# Decoupling the two spins with squares of Cholesky vectors: 4 electrons in 4 orbitals of N-methylformamide

N-methylformamide (C₂H₅NO, SMILES CNC=O, with its heavy atoms numbered from the left). Bond lengths in Å: N–C3 1.34; C3–O 1.20. We keep 4 electrons in 4 localized RHF/6-31G orbitals, and freeze the other 28. Filled in the mean field: 1 = σ(C3–O), 2 = p(O). Empty: 3 = σ*(N–C3), 4 = σ*(C3–O). The exchange integrals (pq|pq) listed below are rounded up, to keep the repulsion positive.

H = Σ h_pq E_pq + ½ Σ (pq|rs) (E_pq E_rs − δ_qr E_ps), where E_pq = a†_p↑ a_q↑ + a†_p↓ a_q↓. It is defined by these rounded integrals, in millihartree, with h_pq = h_qp and (pq|rs) = (qp|rs) = (rs|pq). Any others are zero.
h11 = −3376, h22 = −2454, h33 = −825, h44 = −1667, h12 = −2, h13 = −39, h14 = 369, h23 = −147, h24 = −13, h34 = 75
(11|11) = 898, (11|22) = 656, (11|33) = 465, (11|44) = 766, (22|22) = 734, (22|33) = 344, (22|44) = 596, (33|33) = 685, (33|44) = 479, (44|44) = 710
(12|12) = 69, (13|13) = 18, (14|14) = 178, (23|23) = 26, (24|24) = 32, (34|34) = 31
(11|13) = 16, (11|14) = −92, (11|23) = 30, (11|24) = 5, (11|34) = −10, (22|12) = −2, (22|13) = 12, (22|14) = −155, (22|23) = 80, (22|24) = 5, (22|34) = −11, (33|12) = 14, (33|13) = −18, (33|14) = 77, (33|23) = −45, (33|24) = 6, (33|34) = −10, (44|12) = −1, (44|13) = 12, (44|14) = −63, (44|23) = 26, (44|24) = 4, (44|34) = −3
(12|13) = −7, (12|14) = 2, (12|24) = −33, (12|34) = −24, (13|14) = −7, (13|23) = 4, (13|24) = −9, (13|34) = 18, (14|23) = −49, (14|24) = −2, (14|34) = 9, (23|24) = −1, (23|34) = −1, (24|34) = 2

Proved bounds are rounded outwards, and the gaps between them come from the printed numbers. Means, estimates and other approximate numbers below are rounded one at a time, so a list of them can miss its exact total in the last digit, and one that shows as zero may just be small. The bounds and gains that are used to compare choices come from unrounded coefficients, so a proof with rounded ones can differ from them. Choices that are combined are tuned again together, so their gains do not simply add.

The aim is to bound the lowest energy E of 4 electrons from below. Every level has a state with two electrons of each spin. One spin then has 6 states, against 36 for both together. So the plan is to pay for the repulsion between opposite spins with squares, and to solve what is left for each spin exactly.

## A trial state

H is small enough to diagonalize numerically, so we use the ground state and its energy to choose a short trial state, allowing up to seven configurations and 26 determinants in all. For an upper bound, mix these configurations, where |2200⟩ means a†_1↑ a†_1↓ a†_2↑ a†_2↓ acting on the vacuum, and so on:
φ1 = |2200⟩
φ2 = |0202⟩
φ3 = |↑↑↓↓⟩ − |↑↓↑↓⟩ − |↓↑↓↑⟩ + |↓↓↑↑⟩
φ4 = |2002⟩
The determinant |2200⟩ has the energy −2·3376 − 2·2454 + 898 + 734 + 4·656 − 2·69 = −7542. By the Slater–Condon rules, the lower triangle of ⟨φi|H + 7542|φj⟩ is
φ1: 0
φ2: 178, 3064
φ3: −178, −148, 10620
φ4: 32, 69, 66, 1772
Take ψ = 200 φ1 − 11 φ2 + 3 φ3 − 3 φ4. Then ⟨ψ|H + 7542|ψ⟩ = −539794 and ⟨ψ|ψ⟩ = 40166, so E ≤ −7542 − 539794/40166 ≤ −7555.4.

## The repulsion between the spins

For one spin, let δn1 be the occupation of orbital 1 less its value in φ1, let T12 = a†_1 a_2 + a†_2 a_1, and so on, and let X_pq be δn_p for p = q and T_pq for p < q. Then
H = −2944 + H↑ + H↓ + C, with C = Σ (pq|rs) X_pq↑ X_rs↓.
Here H↑ has all the terms that act only on up electrons, along with the mean field of the down electrons in φ1, and likewise H↓. Eliminate δn4, since the δn add up to zero, and factorize C by Cholesky's method, each time taking the largest remaining diagonal element among the T that excite φ1. With the vectors rounded, and their weights lowered to keep the rest positive,
C = 176 L1↑ L1↓ + 31 L2↑ L2↓ + 15 L3↑ L3↓ + 11 L4↑ L4↓ + C′
L1 = T14 − 0.16 δn1 − 0.52 δn2 + 0.79 δn3 + 0.01 T12 − 0.04 T13 − 0.28 T23 − 0.01 T24 + 0.05 T34
L2 = T24 + 0.02 δn1 + 0.11 δn3 − 1.03 T12 − 0.28 T13 − 0.01 T14 − 0.05 T23 + 0.07 T34
L3 = T13 + 0.2 δn1 − 0.24 δn2 − 1.54 δn3 − 1.04 T12 + 0.1 T23 − 0.03 T24 + 1.24 T34
L4 = T23 − 0.35 δn1 + 2.4 δn2 − 2.47 δn3 + 0.04 T12 + 0.01 T13 + 0.02 T14 + 0.01 T24 − 0.02 T34
Exact elimination shows that the matrix of C′ is positive too, so C′ is a sum of more such terms.

## The plain squares

The square (L↑ + L↓)² shows that L↑ L↓ ≥ −½ L↑² − ½ L↓². Using this for every term cancels the repulsion within each spin too, and leaves each spin the one-electron operator
F = −2426 − 849.5 δn1 − 104.5 δn2 + 413 δn3 + 581.5 δn4 − 6 T12 + 13.5 T13 − 40 T14 + 58 T23 + 2 T24 + 43.5 T34
Its lowest eigenvalue, rounded down and checked in exact arithmetic, gives Onsager's bound, E ≥ −2944 − 2·2433.8 = −7811.6, which is about 256.2 below the upper bound. In φ1, each T_ia from a filled to an empty orbital has ⟨T_ia²⟩ = 1, so these squares have the mean Σ (ia|ia) = 18 + 178 + 26 + 32 = 254.

## Squares that nearly vanish

Let A be the anti-Hermitian partner of L, with a†_i a_a − a†_a a_i in place of each such T_ia, and no other terms. Then L + A annihilates φ1. For any w > 0 and any y,
w |L↑ + y A↑ + L↓/4w|² = ½ L↑ L↓ + w |L↑ + y A↑|² + L↓²/16w,
where |B|² = B†B, and the same square with the spins exchanged pays for the other half. The plain square has w = ¼ and y = 0. With y near 1, a larger w lowers φ1 less, but lowers the state that L excites more. Suppose that L has the weight K, and that the state excited by its first T lies Δ above φ1 in F. If nothing else mattered, the best values would be w = √(Δ² + K²)/4K and y = Δ/√(Δ² + K²), and would raise the bound by K + Δ − √(Δ² + K²).

That estimate takes each vector alone, and ignores all other states and terms. The last column is what each really adds to those above it, with every w and y tuned (computed, not proved).

| vector | K | Δ | estimated w | estimated gain | computed gain |
| --- | --- | --- | --- | --- | --- |
| L1 | 176 | 1431 | 2.0 | 165.2 | 169.7 |
| L2 | 31 | 686 | 5.5 | 30.3 | 34.5 |
| L3 | 15 | 1262.5 | 21.0 | 14.9 | 10.2 |
| L4 | 11 | 517.5 | 11.8 | 10.9 | 18.2 |

Treat L1, L2, L3 and L4, and keep the plain squares for the rest. Each spin is then left with the matrix F − Σ K (w |L + y A|² + L²/16w − ½ L²). Rounding can spoil the best w and y, so for a proof we tune them three times, with different safety margins, and keep the best rounded set.
Tuning gives (w, y) = (1.05, 0.97) for L1, (w, y) = (2, 1.05) for L2, (w, y) = (1.04, 0.99) for L3 and (w, y) = (0.53, 1.18) for L4. With one spin's occupations written in a row, the diagonal elements of its matrix are then about
1100: −2316, 1010: −2219, 0110: −1431, 1001: −2092, 0101: −1702, 0011: −1799
Its lowest eigenvector has a weight of about 1.00 on the mean field, and its lowest eigenvalue is at least −2317.5. So E ≥ −2944 − 2·2317.5 = −7579.

The lower bound is at most 23.6 below the upper bound. Evaluating each nonnegative part in ψ shows where that slack lies.

| part | slack |
| --- | --- |
| the squares for L1 | 6.5 |
| the squares for L2 | 2.1 |
| the squares for L3 | 2.1 |
| the squares for L4 | 3.2 |
| the plain squares for the rest of C | 4.7 |
| each spin's matrix, above its lowest eigenvalue | 5.0 |

We also tried measuring each X in the squares from a new centre, found by a numerical search. A proof with the new centres raises the bound by only about 1.0, so keep the simpler one.

## Result

So −7579.0 ≤ E ≤ −7555.4 is proved for this Hamiltonian. The window is 23.6 millihartree wide, against the 13.4 by which the upper bound lies below the mean-field determinant. Diagonalizing in floating point gives E ≈ −7556.2, which isn't part of the proof.

# The same method for 4 electrons in 4 orbitals of N-methylformamide with its N–C3 bond stretched to 1.85 Å

N-methylformamide (C₂H₅NO, SMILES CNC=O, with its heavy atoms numbered from the left), with its N–C3 bond stretched from 1.34 to 1.85 Å. Bond lengths in Å: C3–O 1.20. We keep 4 electrons in 4 localized RHF/6-31G orbitals, and freeze the other 28. Filled in the mean field: 1 = σ(C3–O), 2 = p(O). Empty: 3 = σ*(N–C3), 4 = σ*(C3–O). The exchange integrals (pq|pq) listed below are rounded up, to keep the repulsion positive.

H = Σ h_pq E_pq + ½ Σ (pq|rs) (E_pq E_rs − δ_qr E_ps), where E_pq = a†_p↑ a_q↑ + a†_p↓ a_q↓. It is defined by these rounded integrals, in millihartree, with h_pq = h_qp and (pq|rs) = (qp|rs) = (rs|pq). Any others are zero.
h11 = −3445, h22 = −2511, h33 = −1239, h44 = −1716, h12 = 18, h13 = −69, h14 = 360, h23 = −227, h24 = −21, h34 = 102
(11|11) = 900, (11|22) = 659, (11|33) = 445, (11|44) = 758, (22|22) = 722, (22|33) = 357, (22|44) = 591, (33|33) = 575, (33|44) = 451, (44|44) = 697
(12|12) = 72, (13|13) = 20, (14|14) = 174, (23|23) = 54, (24|24) = 32, (34|34) = 31
(11|12) = −6, (11|13) = 25, (11|14) = −94, (11|23) = 54, (11|24) = 6, (11|34) = −21, (22|12) = −4, (22|13) = 22, (22|14) = −148, (22|23) = 116, (22|24) = 11, (22|34) = −19, (33|12) = 13, (33|13) = −20, (33|14) = 52, (33|23) = −50, (33|24) = 1, (33|34) = −6, (44|12) = −8, (44|13) = 18, (44|14) = −59, (44|23) = 41, (44|24) = 4, (44|34) = −8
(12|13) = −3, (12|14) = 2, (12|23) = 1, (12|24) = −30, (12|34) = −28, (13|14) = −17, (13|23) = 11, (13|24) = −13, (13|34) = 12, (14|23) = −69, (14|24) = −7, (14|34) = 15, (23|24) = 1, (23|34) = −6, (24|34) = 2

The aim is to bound the lowest energy E of 4 electrons from below. Every level has a state with two electrons of each spin. One spin then has 6 states, against 36 for both together.

## A trial state

H is small enough to diagonalize numerically, so we use the ground state and its energy to choose a short trial state, allowing up to seven configurations and 26 determinants in all. For an upper bound, mix these configurations, where |2↑↓0⟩ means a†_1↑ a†_1↓ a†_2↑ a†_3↓ acting on the vacuum, and so on:
φ1 = |2200⟩
φ2 = |0202⟩
φ3 = |↑↑↓↓⟩ − |↑↓↑↓⟩ − |↓↑↓↑⟩ + |↓↓↑↑⟩
φ4 = |2020⟩
φ5 = |2↑↓0⟩ − |2↓↑0⟩
φ6 = |2002⟩
φ7 = |02↑↓⟩ − |02↓↑⟩
The determinant |2200⟩ has the energy −2·3445 − 2·2511 + 900 + 722 + 4·659 − 2·72 = −7798. By the Slater–Condon rules, the lower triangle of ⟨φi|H + 7798|φj⟩ is
φ1: 0
φ2: 174, 3063
φ3: −250, −220, 9194
φ4: 54, 0, −220, 1645
φ5: 0, 0, 716, −332, 1170
φ6: 32, 72, 82, 31, 4, 1757
φ7: −34, 110, 20, 0, −4, 0, 5670
Take ψ = 200 φ1 − 11 φ2 + 5 φ3 − 7 φ4 − 5 φ5 − 3 φ6 + φ7. Then ⟨ψ|H + 7798|ψ⟩ = −754895 and ⟨ψ|ψ⟩ = 40331, so E ≤ −7798 − 754895/40331 ≤ −7816.7.

## The repulsion between the spins

For one spin, let δn1 be the occupation of orbital 1 less its value in φ1, let T12 = a†_1 a_2 + a†_2 a_1, and so on, and let X_pq be δn_p for p = q and T_pq for p < q. Then
H = −2940 + H↑ + H↓ + C, with C = Σ (pq|rs) X_pq↑ X_rs↓.
Eliminate δn4, since the δn add up to zero, and factorize C by Cholesky's method, each time taking the largest remaining diagonal element among the T that excite φ1. With the vectors rounded, and their weights lowered to keep the rest positive,
C = 172 L1↑ L1↓ + 31 L2↑ L2↓ + 26 L3↑ L3↓ + 12 L4↑ L4↓ + C′
L1 = T14 − 0.2 δn1 − 0.51 δn2 + 0.64 δn3 + 0.01 T12 − 0.1 T13 − 0.4 T23 − 0.04 T24 + 0.09 T34
L2 = T24 + 0.02 δn1 + 0.11 δn2 + 0.04 δn3 − 0.94 T12 − 0.43 T13 − 0.06 T23 + 0.08 T34
L3 = T23 − 0.03 δn1 + 1.52 δn2 − 1.78 δn3 + 0.13 T13 − 0.01 T14 + 0.01 T34
L4 = T13 + 0.32 δn1 − 0.7 δn2 − 1.69 δn3 − 1.27 T12 + 0.02 T14 − 0.03 T24 + 1.2 T34
Exact elimination shows that the matrix of C′ is positive too, so C′ is a sum of more such terms.

## The plain squares

The square (L↑ + L↓)² shows that L↑ L↓ ≥ −½ L↑² − ½ L↓². Using this for every term cancels the repulsion within each spin too, and leaves each spin the one-electron operator
F = −2569 − 910 δn1 − 189 δn2 + 25 δn3 + 515 δn4 + T12 + 14.5 T13 − 38.5 T14 + 80.5 T23 + 7.5 T24 + 37 T34
Its lowest eigenvalue, rounded down and checked in exact arithmetic, gives Onsager's bound, E ≥ −2940 − 2·2597.3 = −8134.6, which is about 317.9 below the upper bound. In φ1, each T_ia from a filled to an empty orbital has ⟨T_ia²⟩ = 1, so these squares have the mean Σ (ia|ia) = 20 + 174 + 54 + 32 = 280.

## Squares that nearly vanish

The last column is what each really adds to those above it, with every w and y tuned (computed, not proved).

| vector | K | Δ | estimated w | estimated gain | computed gain |
| --- | --- | --- | --- | --- | --- |
| L1 | 172 | 1425 | 2.1 | 161.7 | 167.3 |
| L2 | 31 | 704 | 5.7 | 30.3 | 32.2 |
| L3 | 26 | 214 | 2.1 | 24.4 | 53.9 |
| L4 | 12 | 935 | 19.5 | 11.9 | 3.4 |

Treat L1, L2, L3 and L4, and keep the plain squares for the rest.
Tuning gives (w, y) = (0.53, 1.01) for L1, (w, y) = (0.77, 1.14) for L2, (w, y) = (0.37, 1.56) for L3 and (w, y) = (0.35, 0.69) for L4. With one spin's occupations written in a row, the diagonal elements of its matrix are then about
1100: −2468, 1010: −2448, 0110: −1685, 1001: −1976, 0101: −1442, 0011: −1520
Its lowest eigenvector has a weight of about 0.99 on the mean field, and its lowest eigenvalue is at least −2469.7. So E ≥ −2940 − 2·2469.7 = −7879.4.

The lower bound is at most 62.7 below the upper bound.

| part | slack |
| --- | --- |
| the squares for L1 | 25.2 |
| the squares for L2 | 6.3 |
| the squares for L3 | 14.4 |
| the squares for L4 | 4.9 |
| the plain squares for the rest of C | 4.1 |
| each spin's matrix, above its lowest eigenvalue | 7.8 |

## Recentring

Each spin can now move away from the mean field without paying for the repulsion between the two spins' displacements. To make it pay, measure each X from a new centre x. Then
C = Σ (pq|rs) [(X↑ − x)_pq (X↓ − x)_rs + x_pq (X↑ + X↓ − x)_rs].
Treat the first term as before, with the same A, and give each spin its own linear term and half of the constant. The best centres are the means of the X in the lowest state, or mixture of states, that results.

In the present eigenvector, the largest means are about −0.02 for T13, 0.02 for T14 and −0.13 for T23. A numerical search leads to the centres −0.05 for δn2, 0.05 for δn3, 0.01 for T13, −0.02 for T14, −0.04 for T23 and −0.01 for T34.
Tuning gives (w, y) = (0.74, 0.93) for L1, (w, y) = (1.32, 1.04) for L2, (w, y) = (0.38, 0.95) for L3 and (w, y) = (0.64, 0.96) for L4. With one spin's occupations written in a row, the diagonal elements of its matrix are then about
1100: −2458, 1010: −2431, 0110: −1717, 1001: −2039, 0101: −1556, 0011: −1684
Its lowest eigenvector has a weight of about 1.00 on the mean field, and its lowest eigenvalue is at least −2459.1. So E ≥ −2940 − 2·2459.1 = −7858.2.

The lower bound is at most 41.5 below the upper bound.

| part | slack |
| --- | --- |
| the squares for L1 | 13.9 |
| the squares for L2 | 3.5 |
| the squares for L3 | 10.7 |
| the squares for L4 | 2.6 |
| the plain squares for the rest of C | 4.3 |
| each spin's matrix, above its lowest eigenvalue | 6.5 |

## Result

So −7858.2 ≤ E ≤ −7816.7 is proved for this Hamiltonian. The window is 41.5 millihartree wide, against the 18.7 by which the upper bound lies below the mean-field determinant. Diagonalizing in floating point gives E ≈ −7817.8, which isn't part of the proof.

# The same method for 4 electrons in 4 orbitals of N-methylformamide with its N–C3 bond stretched to 3.20 Å

N-methylformamide (C₂H₅NO, SMILES CNC=O, with its heavy atoms numbered from the left), with its N–C3 bond stretched from 1.34 to 3.20 Å. Bond lengths in Å: C3–O 1.20. We keep 4 electrons in 4 localized RHF/6-31G orbitals, and freeze the other 28. Filled in the mean field: 1 = σ(C3–O), 2 = π(C3–O). Empty: 3 = σ*(N–C3–O), 4 = σ*(C3–O). The exchange integrals (pq|pq) listed below are rounded up, to keep the repulsion positive.

H = Σ h_pq E_pq + ½ Σ (pq|rs) (E_pq E_rs − δ_qr E_ps), where E_pq = a†_p↑ a_q↑ + a†_p↓ a_q↓. It is defined by these rounded integrals, in millihartree, with h_pq = h_qp and (pq|rs) = (qp|rs) = (rs|pq). Any others are zero.
h11 = −3490, h22 = −2488, h33 = −1465, h44 = −1733, h12 = 20, h13 = −63, h14 = 322, h23 = −328, h24 = −42, h34 = 90
(11|11) = 904, (11|22) = 646, (11|33) = 431, (11|44) = 750, (22|22) = 653, (22|33) = 385, (22|44) = 571, (33|33) = 434, (33|44) = 424, (44|44) = 684
(12|12) = 75, (13|13) = 20, (14|14) = 171, (23|23) = 104, (24|24) = 31, (34|34) = 31
(11|12) = −5, (11|13) = 24, (11|14) = −98, (11|23) = 93, (11|24) = 20, (11|34) = −38, (22|12) = −15, (22|13) = 13, (22|14) = −124, (22|23) = 147, (22|24) = 17, (22|34) = −31, (33|12) = 18, (33|13) = −8, (33|14) = 13, (33|23) = −21, (33|24) = 5, (33|34) = −11, (44|12) = −4, (44|13) = 16, (44|14) = −53, (44|23) = 64, (44|24) = 11, (44|34) = −23
(12|13) = 5, (12|14) = 14, (12|23) = −13, (12|24) = −23, (12|34) = −33, (13|14) = −20, (13|23) = 17, (13|24) = −19, (13|34) = 3, (14|23) = −95, (14|24) = −5, (14|34) = 18, (23|34) = −12, (24|34) = 2

The aim is to bound the lowest energy E of 4 electrons from below. Every level has a state with two electrons of each spin. One spin then has 6 states, against 36 for both together.

## A trial state

H is small enough to diagonalize numerically, so we use the ground state and its energy to choose a short trial state, allowing up to seven configurations and 26 determinants in all. For an upper bound, mix these configurations, where |2↑↓0⟩ means a†_1↑ a†_1↓ a†_2↑ a†_3↓ acting on the vacuum, and so on:
φ1 = |2200⟩
φ2 = |↑↑↓↓⟩ − 2|↑↓↑↓⟩ + |↑↓↓↑⟩ + |↓↑↑↓⟩ − 2|↓↑↓↑⟩ + |↓↓↑↑⟩
φ3 = |0202⟩
φ4 = |2020⟩
φ5 = |2↑↓0⟩ − |2↓↑0⟩
φ6 = |↑02↓⟩ − |↓02↑⟩
φ7 = |↑↓20⟩ − |↓↑20⟩
The determinant |2200⟩ has the energy −2·3490 − 2·2488 + 904 + 653 + 4·646 − 2·75 = −7965. By the Slater–Condon rules, the lower triangle of ⟨φi|H + 7965|φj⟩ is
φ1: 0
φ2: −570, 25626
φ3: 171, −372, 3082
φ4: 104, −372, 0, 1077
φ5: 0, 816, 0, −336, 968
φ6: 0, −1164, 0, 494, −342, 5652
φ7: −34, −60, 0, 68, 16, 28, 3440
Take ψ = 100 φ1 + 2 φ2 − 5 φ3 − 11 φ4 − 5 φ5 + φ6 + φ7. Then ⟨ψ|H + 7965|ψ⟩ = −334853 and ⟨ψ|ψ⟩ = 10248, so E ≤ −7965 − 334853/10248 ≤ −7997.6.

## The repulsion between the spins

For one spin, let δn1 be the occupation of orbital 1 less its value in φ1, let T12 = a†_1 a_2 + a†_2 a_1, and so on, and let X_pq be δn_p for p = q and T_pq for p < q. Then
H = −2849 + H↑ + H↓ + C, with C = Σ (pq|rs) X_pq↑ X_rs↓.
Eliminate δn4, since the δn add up to zero, and factorize C by Cholesky's method, each time taking the largest remaining diagonal element among the T that excite φ1. With the vectors rounded, and their weights lowered to keep the rest positive,
C = 169 L1↑ L1↓ + 50 L2↑ L2↓ + 30 L3↑ L3↓ + 5 L4↑ L4↓ + C′
L1 = T14 − 0.26 δn1 − 0.42 δn2 + 0.39 δn3 + 0.08 T12 − 0.12 T13 − 0.56 T23 − 0.03 T24 + 0.11 T34
L2 = T23 + 0.09 δn1 + 0.85 δn2 − 0.94 δn3 − 0.11 T12 + 0.11 T13 − 0.01 T14 − 0.06 T24 − 0.03 T34
L3 = T24 + 0.26 δn1 + 0.21 δn2 − 0.22 δn3 − 0.75 T12 − 0.63 T13 + 0.01 T23 + 0.08 T34
L4 = T13 + 1.41 δn1 − 2.42 δn2 − 2.98 δn3 − 1.37 T12 + 0.07 T14 + 0.07 T23 − 0.07 T24 + 1.37 T34
Exact elimination shows that the matrix of C′ is positive too, so C′ is a sum of more such terms.

## The plain squares

The square (L↑ + L↓)² shows that L↑ L↓ ≥ −½ L↑² − ½ L↓². Using this for every term cancels the repulsion within each spin too, and leaves each spin the one-electron operator
F = −2721 − 975 δn1 − 321.5 δn2 − 127.5 δn3 + 450.5 δn4 − 16 T12 + 0.5 T13 − 36.5 T14 + 85.5 T23 + 17 T24 − 21 T34
Its lowest eigenvalue, rounded down and checked in exact arithmetic, gives Onsager's bound, E ≥ −2849 − 2·2755 = −8359, which is about 361.4 below the upper bound. In φ1, each T_ia from a filled to an empty orbital has ⟨T_ia²⟩ = 1, so these squares have the mean Σ (ia|ia) = 20 + 171 + 104 + 31 = 326.

## Squares that nearly vanish

The last column is what each really adds to those above it, with every w and y tuned (computed, not proved).

| vector | K | Δ | estimated w | estimated gain | computed gain |
| --- | --- | --- | --- | --- | --- |
| L1 | 169 | 1425.5 | 2.1 | 159.0 | 162.2 |
| L2 | 50 | 194 | 1.0 | 43.7 | 45.1 |
| L3 | 30 | 772 | 6.4 | 29.4 | 31.5 |
| L4 | 5 | 847.5 | 42.4 | 5.0 | 0.0 |

Treat L1, L2 and L3, and keep the plain squares for the rest.
Tuning gives (w, y) = (0.39, 0.94) for L1, (w, y) = (0.3, 1.12) for L2 and (w, y) = (0.67, 1.27) for L3. With one spin's occupations written in a row, the diagonal elements of its matrix are then about
1100: −2615, 1010: −2595, 0110: −1913, 1001: −2042, 0101: −1460, 0011: −1551
Its lowest eigenvector has a weight of about 0.64 on the mean field, and its lowest eigenvalue is at least −2635.7. So E ≥ −2849 − 2·2635.7 = −8120.4.

The lower bound is at most 122.8 below the upper bound.

| part | slack |
| --- | --- |
| the squares for L1 | 39.2 |
| the squares for L2 | 18.3 |
| the squares for L3 | 10.2 |
| the plain squares for the rest of C | 10.3 |
| each spin's matrix, above its lowest eigenvalue | 44.7 |
| rounding of the total and of the rows above | 0.1 |

## Recentring

Each spin can now move away from the mean field without paying for the repulsion between the two spins' displacements. To make it pay, measure each X from a new centre x.

In the present eigenvector, the largest means are about −0.36 for δn2, 0.36 for δn3 and −0.96 for T23. With every vector treated, and the centres tuned to suit, going back to the plain square would lose about 3.7 for L4 (computed, not proved). So treat L4 too. For that choice, a numerical search leads to the centres −0.1 for δn2, 0.1 for δn3, −0.02 for T14 and 0.01 for T34.
Tuning gives (w, y) = (0.61, 0.88) for L1, (w, y) = (0.36, 0.78) for L2, (w, y) = (1.19, 1.04) for L3 and (w, y) = (0.5, 1.01) for L4. With one spin's occupations written in a row, the diagonal elements of its matrix are then about
1100: −2600, 1010: −2583, 0110: −1926, 1001: −2083, 0101: −1567, 0011: −1720
Its lowest eigenvector has a weight of about 0.98 on the mean field, and its lowest eigenvalue is at least −2601.6. So E ≥ −2849 − 2·2601.6 = −8052.2.

The lower bound is at most 54.6 below the upper bound.

| part | slack |
| --- | --- |
| the squares for L1 | 18.7 |
| the squares for L2 | 16.1 |
| the squares for L3 | 4.7 |
| the squares for L4 | 1.4 |
| the plain squares for the rest of C | 6.2 |
| each spin's matrix, above its lowest eigenvalue | 7.5 |

## Result

So −8052.2 ≤ E ≤ −7997.6 is proved for this Hamiltonian. The window is 54.6 millihartree wide, against the 32.6 by which the upper bound lies below the mean-field determinant. Diagonalizing in floating point gives E ≈ −7999.4, which isn't part of the proof.

# The same method for one C–C π bond and one C–H σ bond of 1-azabutadiene with its H5–C1–C2–C3 dihedral at 92°

1-azabutadiene (C₃H₅N, SMILES C=CC=N, with its heavy atoms numbered from the left), turned about its C1–C2 bond so that the dihedral H5–C1–C2–C3 is 92° (from 180°). Bond lengths in Å: C1–C2 1.33; C1–H5 1.08. We keep 4 electrons in 4 localized RHF/6-31G* orbitals, and freeze the other 26. Filled in the mean field: 1 = σ(C1–H5), 2 = π(C1–C2). Empty: 3 = π*(C1–C2), 4 = σ*(C1–H5). The exchange integrals (pq|pq) listed below are rounded up, to keep the repulsion positive.

H = Σ h_pq E_pq + ½ Σ (pq|rs) (E_pq E_rs − δ_qr E_ps), where E_pq = a†_p↑ a_q↑ + a†_p↓ a_q↓. It is defined by these rounded integrals, in units of 5 millihartree, with h_pq = h_qp and (pq|rs) = (qp|rs) = (rs|pq). Any others are zero.
h11 = −418, h22 = −299, h33 = −269, h44 = −239, h12 = −16, h13 = −6, h14 = −25, h23 = −35, h24 = −2, h34 = 18
(11|11) = 140, (11|22) = 71, (11|33) = 81, (11|44) = 129, (22|22) = 86, (22|33) = 90, (22|44) = 70, (33|33) = 99, (33|44) = 80, (44|44) = 129
(12|12) = 4, (13|13) = 6, (14|14) = 32, (23|23) = 26, (24|24) = 3, (34|34) = 4
(11|12) = 1, (11|13) = 4, (11|14) = 1, (11|23) = 21, (11|34) = 1, (22|12) = 2, (22|13) = 1, (22|14) = 13, (22|23) = −3, (22|24) = 1, (22|34) = 2, (33|12) = 1, (33|13) = 1, (33|14) = 17, (33|23) = 2, (33|24) = 1, (33|34) = 2, (44|12) = 1, (44|13) = 3, (44|14) = −2, (44|23) = 20, (44|24) = 1, (44|34) = 1
(12|13) = 4, (12|14) = −1, (12|24) = 2, (12|34) = 3, (13|14) = −1, (13|23) = 1, (13|24) = 3, (13|34) = 4, (14|23) = 7, (23|24) = 1, (24|34) = 2

The aim is to bound the lowest energy E of 4 electrons from below. Every level has a state with two electrons of each spin. One spin then has 6 states, against 36 for both together.

## A trial state

H is small enough to diagonalize numerically, so we use the ground state and its energy to choose a short trial state, allowing up to seven configurations and 26 determinants in all. For an upper bound, mix these configurations, where |20↑↓⟩ means a†_1↑ a†_1↓ a†_3↑ a†_4↓ acting on the vacuum, and so on:
φ1 = |2200⟩
φ2 = |2020⟩
φ3 = |0202⟩
φ4 = |↑↓↑↓⟩ − |↑↓↓↑⟩ − |↓↑↑↓⟩ + |↓↑↓↑⟩
φ5 = |20↑↓⟩ − |20↓↑⟩
φ6 = |0022⟩
φ7 = |↑↓20⟩ − |↓↑20⟩
The determinant |2200⟩ has the energy −2·418 − 2·299 + 140 + 86 + 4·71 − 2·4 = −932. By the Slater–Condon rules, the lower triangle of ⟨φi|H + 932|φj⟩ is
φ1: 0
φ2: 26, 109
φ3: 32, 0, 345
φ4: −20, −2, −2, 810
φ5: 2, 46, 0, −54, 388
φ6: 0, 32, 26, −20, 2, 456
φ7: −2, −28, 0, 92, 6, 0, 322
Take ψ = 100 φ1 − 24 φ2 − 9 φ3 + 3 φ4 + 3 φ5 + 2 φ6 − 2 φ7. Then ⟨ψ|H + 932|ψ⟩ = −103065 and ⟨ψ|ψ⟩ = 10723, so E ≤ −932 − 103065/10723 ≤ −941.61.

## The repulsion between the spins

For one spin, let δn1 be the occupation of orbital 1 less its value in φ1, let T12 = a†_1 a_2 + a†_2 a_1, and so on, and let X_pq be δn_p for p = q and T_pq for p < q. Then
H = −368 + H↑ + H↓ + C, with C = Σ (pq|rs) X_pq↑ X_rs↓.
Eliminate δn4, since the δn add up to zero, and factorize C by Cholesky's method, each time taking the largest remaining diagonal element among the T that excite φ1. With the vectors rounded, and their weights lowered to keep the rest positive,
C = 31.8 L1↑ L1↓ + 24.3 L2↑ L2↓ + 5.8 L3↑ L3↓ + 1.5 L4↑ L4↓ + C′
L1 = T14 + 0.09 δn1 + 0.47 δn2 + 0.59 δn3 − 0.03 T12 − 0.03 T13 + 0.22 T23
L2 = T23 + 0.02 δn1 − 1.07 δn2 − 0.9 δn3 + 0.01 T12 + 0.05 T13 + 0.04 T24
L3 = T13 + 0.18 δn1 − 0.04 δn2 − 0.06 δn3 + 0.67 T12 − 0.01 T14 + 0.5 T24 + 0.68 T34
L4 = T24 − 1.02 δn1 + 0.77 δn2 + 0.69 δn3 + 0.03 T12 + 0.03 T13 + 0.02 T14 + 0.02 T23 + 0.02 T34
Exact elimination shows that the matrix of C′ is positive too, so C′ is a sum of more such terms.

## The plain squares

The square (L↑ + L↓)² shows that L↑ L↓ ≥ −½ L↑² − ½ L↓². Using this for every term cancels the repulsion within each spin too, and leaves each spin the one-electron operator
F = −315.5 − 87 δn1 − 44.5 δn2 + 5.5 δn3 + 75 δn4 − 12 T12 + 1.5 T13 + 0.5 T14 − 1.5 T23 − 0.5 T24 + 22.5 T34
Its lowest eigenvalue, rounded down and checked in exact arithmetic, gives Onsager's bound, E ≥ −368 − 2·315.59 = −999.18, which is about 57.57 below the upper bound. In φ1, each T_ia from a filled to an empty orbital has ⟨T_ia²⟩ = 1, so these squares have the mean Σ (ia|ia) = 6 + 32 + 26 + 3 = 67.

## Squares that nearly vanish

The last column is what each really adds to those above it, with every w and y tuned (computed, not proved).

| vector | K | Δ | estimated w | estimated gain | computed gain |
| --- | --- | --- | --- | --- | --- |
| L1 | 31.8 | 162 | 1.3 | 28.71 | 28.02 |
| L2 | 24.3 | 50 | 0.6 | 18.71 | 14.88 |
| L3 | 5.8 | 92.5 | 4.0 | 5.62 | 3.82 |
| L4 | 1.5 | 119.5 | 19.9 | 1.49 | 1.10 |

Treat L1, L2, L3 and L4, and keep the plain squares for the rest.
Tuning gives (w, y) = (0.66, 0.91) for L1, (w, y) = (0.36, 0.77) for L2, (w, y) = (0.56, 0.9) for L3 and (w, y) = (0.78, 1.07) for L4. With one spin's occupations written in a row, the diagonal elements of its matrix are then about
1100: −291.3, 1010: −276.4, 0110: −236.7, 1001: −204.5, 0101: −210.7, 0011: −206.6
Its lowest eigenvector has a weight of about 0.82 on the mean field, and its lowest eigenvalue is at least −291.68. So E ≥ −368 − 2·291.68 = −951.36.

The lower bound is at most 9.75 below the upper bound.

| part | slack |
| --- | --- |
| the squares for L1 | 2.05 |
| the squares for L2 | 1.68 |
| the squares for L3 | 1.57 |
| the squares for L4 | 0.30 |
| the plain squares for the rest of C | 1.15 |
| each spin's matrix, above its lowest eigenvalue | 2.99 |
| rounding of the total and of the rows above | 0.01 |

We also tried measuring each X in the squares from a new centre, found by a numerical search. A proof with the new centres raises the bound by only about 1.10, so keep the simpler one.

## Result

So −951.36 ≤ E ≤ −941.61 is proved for this Hamiltonian. The window is 9.75 wide (about 49 millihartree), against the 9.61 by which the upper bound lies below the mean-field determinant. Diagonalizing in floating point gives E ≈ −941.95, which isn't part of the proof.